Two-electron density-matrix bounds for singlet p-benzyne (C₆H₄), (12e, 12o)

The model geometry, chosen for the singlet, is planar D2h, with these bond lengths in Å: C1–C2, C1–C6, C3–C4, C4–C5 1.34; C2–C3, C5–C6 1.45; C2–H1, C3–H2, C5–H3, C6–H4 1.08. Angles: C6–C1–C2 124°, H1–C2–C1 126°. H is the Coulomb Hamiltonian of 12 electrons in the 12 natural orbitals of a ¹Ag CASSCF/cc-pVDZ solution, with 14 inner orbitals (4 ag, 3 b₃g, 4 b₁u, 3 b₂u) kept full. This finite model is defined by its integrals in double precision, and its lower bounds say nothing about the continuum.

Orbitals (D2h labels; main atomic weights):
1 (ag): σ(C2–C3, C5–C6); C2/C3/C5/C6 2p 74%, C2/C3/C5/C6 2s 12%
2 (b₂u): σ(C2–C3, C5–C6); C2/C3/C5/C6 2p 78%, C2/C3/C5/C6 2s 19%
3 (b₃u): π(C–C); C 2p 100%
4 (b₁g): π(C2–C3, C5–C6); C2/C3/C5/C6 2p 99%
5 (b₂g): π(C–C); C1/C4 2p 64%, C2/C3/C5/C6 2p 36%
6 (b₁u): nonbonding; C1/C4 2p 78%, C1/C4 2s 15%
7 (ag): mixed; C1/C4 2p 70%, C1/C4 2s 15%
8 (b₃u): π*(C–C); C1/C4 2p 66%, C2/C3/C5/C6 2p 33%
9 (au): π*(C2–C3, C5–C6); C2/C3/C5/C6 2p 100%
10 (b₂g): π*(C–C); C2/C3/C5/C6 2p 63%, C1/C4 2p 36%
11 (b₃g): σ*(C2–C3, C5–C6); C2/C3/C5/C6 2p 59%, C2/C3/C5/C6 2s 40%
12 (b₁u): σ*(C2–C3, C5–C6); C2/C3/C5/C6 2p 63%, C2/C3/C5/C6 2s 30%

The determinant Φ with occupations |222222000000⟩ lies at −229.2672 hartree. E is H's lowest singlet eigenvalue, in millihartree (mEh) from there, and −E will be called the correlation energy. How closely does each positivity condition bound E, and what does it forbid?

Energy bounds are rounded outwards (lower ones down, upper ones up). The gaps and percentages that follow come from the printed numbers, and are rounded down where marked ≥.

⟨H⟩ is linear in the one- and two-electron density matrices (the moments), so its minimum under conditions that every state obeys is a lower bound, here certified in interval arithmetic. The minimizing moments are called the optimum. With annihilators a, occupations n = a†a and their total N, ⟨B†B⟩ ≥ 0 for any linear combination B of monomials aa (D), a†a† (Q) or a†a (G). For aaa (T1) or a†aa (T2), the three-electron terms cancel in ⟨B†B + BB†⟩ ≥ 0. The moments are spin-invariant, and obey the sum rules ⟨X(N − 12)⟩ = ⟨XS_z⟩ = 0 for X = 1 or a†a. So the 12 electrons form 21 singlet and 45 triplet pairs, as do the 12 holes. The 780 distinct moments fill blocks of these sizes.
operators | Ag | B₁g | B₂g | B₃g | Au | B₁u | B₂u | B₃u
D, Q, spin 0 | 16 | 8 | 10 | 8 | 8 | 10 | 8 | 10
D, Q, spin 1 | 4 | 8 | 10 | 8 | 8 | 10 | 8 | 10
G, spin 0 | 20 | 16 | 20 | 16 | 16 | 20 | 16 | 20
G, spin 1 | 20 | 16 | 20 | 16 | 16 | 20 | 16 | 20
T1, spin 1/2 | 74 | 69 | 74 | 69 | 69 | 74 | 69 | 74
T1, spin 3/2 | 26 | 29 | 26 | 29 | 29 | 26 | 29 | 26
T2, spin 1/2 | 224 | 208 | 224 | 208 | 208 | 224 | 208 | 224
T2, spin 3/2 | 100 | 98 | 100 | 98 | 98 | 100 | 98 | 100

H couples Φ by V = 199 mEh to a function with occupations |222220200000⟩ that lies Δ = 149 above it, so those two alone reach about Δ/2 − √(V² + Δ²/4) = −138. Full CI (28,704 ¹Ag functions) gives a state Ψ with the leading weights |222222000000⟩ 0.611, |222220200000⟩ 0.240, |222211110000⟩ 0.019, |222112011000⟩ 0.015, |222022002000⟩ 0.011, |222202020000⟩ 0.0084 and occupations 1.976, 1.976, 1.961, 1.907, 1.900, 1.413, 0.592, 0.100, 0.097, 0.037, 0.022, 0.020. Ψ proves E ≤ −282.20 and is numerically exact, so a lower bound's gap to that is its own slack. Among cheaper upper bounds, CISD (107 functions) gives −229, CISDT (767 functions) gives −236 and CISDTQ (3,650 functions) gives −277.5.

In the ladder, Pauli caps each spin orbital at one electron. An eigenvalue is the least value of a condition's mean square over B with coefficients of norm 1, and the last column has those below −10⁻⁵ of the next two conditions, at each optimum.
conditions | E ≥ | gap | gap over −E | seconds | eigenvalues
D | −10577 | 10294.8 | 3648% | 0.3 | Q −5.0, G −30
D+Pauli | −6808 | 6525.8 | 2312% | 0.3 | Q −1.0, G −9.5
DQ | −4670 | 4387.8 | 1555% | 0.3 | G −5.0, T1 −0.50
DG | −345.0 | 62.8 | 22% | 0.5 | Q −0.079, T1 −0.079
DQG | −336.5 | 54.3 | 19% | 0.5 | T1 −0.023, T2 −0.039
DQG+T1 | −310.9 | 28.7 | 10% | 1.9 | T2 −0.015
DQG+T2 | −286.54 | 4.34 | 1.5% | 14 | –
DQG+T1+T2 | −286.54 | 4.34 | 1.5% | 16 | –

D alone lets orbital 2 [σ(C2–C3, C5–C6)] hold 5.98 electrons, and Pauli closes 37% of the D gap.

The D+Pauli optimum violates Q, for example on orbitals 2 [σ(C2–C3, C5–C6)] and 3 [π(C–C)]. For B = a†₂↑a†₃↑, B†B = (1−n₂↑)(1−n₃↑) = 1 − n₂↑ − n₃↑ + n₂↑n₃↑ has the mean 0.001 in Ψ, but −0.966 in that optimum. In all, Q closes 33% of the D+Pauli gap. Imposing this inequality alone gives E ≥ −6768, or 1.9% of the gain from Q. All of Q on these 2 orbitals gives E ≥ −6760, or 2.2% of that gain.

The DQ optimum violates G, for example on orbitals 2 [σ(C2–C3, C5–C6)] and 4 [π(C2–C3, C5–C6)]. For B = a†₂↑a₄↑, B†B = (1−n₂↑)n₄↑ = n₄↑ − n₂↑n₄↑ has the mean 0.011 in Ψ, but −2.000 in that optimum. In all, G closes 99% of the DQ gap. Imposing this inequality alone gives E ≥ −4661, or 0.2% of the gain from G. All of G on these 2 orbitals gives E ≥ −4660, or 0.2% of that gain.

The DG optimum violates Q, for example on orbitals 6 [nonbonding] and 7 [mixed]. Take B₁ = a†₇↑a†₇↓ and B₂ = a†₆↑a†₆↓.
rounded mean of | Ψ | DG
B₁†B₁ = (1−n₇↑)(1−n₇↓) = 1 − n₇↑ − n₇↓ + n₇↑n₇↓ | 0.686 | 0.692
B₂†B₂ = (1−n₆↑)(1−n₆↓) = 1 − n₆↑ − n₆↓ + n₆↑n₆↓ | 0.277 | 0.231
B₁†B₂ = a₇↓a₇↑a†₆↑a†₆↓ = a†₆↑a†₆↓a₇↓a₇↑ | −0.433 | −0.416
In the last column the cross term's size exceeds the Cauchy–Schwarz limit √(0.692×0.231) = 0.400. For B = B₁ + 2B₂, ⟨B†B⟩ = 0.692 + 4×0.231 − 4×0.416 = −0.048, against 0.062 in Ψ. In all, Q closes 14% of the DG gap. Imposing this 2×2 block alone gains next to nothing. All of Q on these 2 orbitals gives E ≥ −344.8, or 2.4% of the gain from Q.

The DQG optimum violates T1, for example on orbitals 6 [nonbonding], 7 [mixed] and 8 [π*(C–C)]. For B = a₈↑a₇↑a₆↓ (braces are anticommutators), {B†, B} = n₆↓n₇↑n₈↑ + (1−n₆↓)(1−n₇↑)(1−n₈↑) = 1 − n₆↓ − n₇↑ − n₈↑ + n₆↓n₇↑ + n₆↓n₈↑ + n₇↑n₈↑ has the mean 0.004 in Ψ, but −0.004 in that optimum. In all, T1 closes 47% of the DQG gap. Imposing this inequality alone gains next to nothing. All of T1 on these 3 orbitals gains next to nothing.

The DQG optimum violates T2, for example on orbitals 5 [π(C–C)], 6 [nonbonding], 7 [mixed], 8 [π*(C–C)] and 9 [π*(C2–C3, C5–C6)]. Take B₁ = a†₆↓a₉↑a₈↑ and B₂ = a†₇↓a₉↑a₅↑.
rounded mean of | Ψ | DQG
{B₁†, B₁} = (1−n₆↓)n₈↑n₉↑ + n₆↓(1−n₈↑)(1−n₉↑) = n₆↓ − n₆↓n₈↑ − n₆↓n₉↑ + n₈↑n₉↑ | 0.650 | 0.699
{B₂†, B₂} = n₅↑(1−n₇↓)n₉↑ + (1−n₅↑)n₇↓(1−n₉↑) | 0.037 | 0.004
{B₁†, B₂} = [n₉↑ + (1−n₉↑)]a†₇↓a†₈↑a₆↓a₅↑ = a†₇↓a†₈↑a₆↓a₅↑ | −0.066 | −0.091
In the last column the cross term's size exceeds the Cauchy–Schwarz limit √(0.699×0.004) = 0.053. For B = B₁ + 6B₂, ⟨B†B + BB†⟩ = 0.699 + 36×0.004 − 12×0.091 = −0.249, against 1.190 in Ψ. In all, T2 closes 92% of the DQG gap. Imposing this 2×2 block alone gains next to nothing. All of T2 on these 5 orbitals gives E ≥ −335.8, or 1.4% of the gain from T2.

T2 closes 85% of the DQG+T1 gap. Its eigenvalue −0.015 at that optimum belongs to B = 0.65 a†₆↓a₇↓a₆↑ + 0.34 n₆↓a₇↑ − 0.31 n₆↑a₇↑ − 0.22 n₇↓a₇↑ − 0.20 a†₆↓a₆↑a₁↓ + …

The optima's moments, here and above, are uncertified. In this selection, n with no arrow counts both spins, and S is an orbital's spin.
rounded mean of | Ψ | DQG+T1+T2 | DQG+T1 | DQG | DQ
n₁ | 1.976 | 1.974 | 1.970 | 1.967 | 1.000
n₂ | 1.976 | 1.973 | 1.967 | 1.968 | 1.000
n₃ | 1.961 | 1.957 | 1.953 | 1.945 | 1.000
n₄ | 1.907 | 1.901 | 1.883 | 1.888 | 1.000
n₅ | 1.900 | 1.893 | 1.881 | 1.874 | 1.000
n₆ | 1.413 | 1.421 | 1.449 | 1.449 | 1.000
n₇ | 0.592 | 0.587 | 0.572 | 0.559 | 1.000
n₈ | 0.100 | 0.106 | 0.115 | 0.121 | 1.000
n₉ | 0.097 | 0.103 | 0.122 | 0.118 | 1.000
n₁₀ | 0.037 | 0.040 | 0.041 | 0.052 | 1.000
n₁₁ | 0.022 | 0.023 | 0.025 | 0.031 | 1.000
n₁₂ | 0.020 | 0.021 | 0.023 | 0.028 | 1.000
a†₇↑a†₇↓a₆↓a₆↑ | −0.433 | −0.428 | −0.422 | −0.422 | 0.000
a†₉↑a†₉↓a₄↓a₄↑ | −0.130 | −0.130 | −0.136 | −0.123 | 0.000
a†₈↑a†₈↓a₅↓a₅↑ | −0.120 | −0.120 | −0.111 | −0.115 | 0.000
S₅·S₉ | −0.018 | −0.019 | −0.026 | −0.023 | 0.000
S₄·S₈ | −0.018 | −0.019 | −0.026 | −0.030 | 0.000

So −286.54 ≤ E ≤ −282.20. CISD provably holds at least 229/336.5 ≥ 68.0% of the correlation energy by DQG, and 229/286.54 ≥ 79.9% by DQG+T1+T2.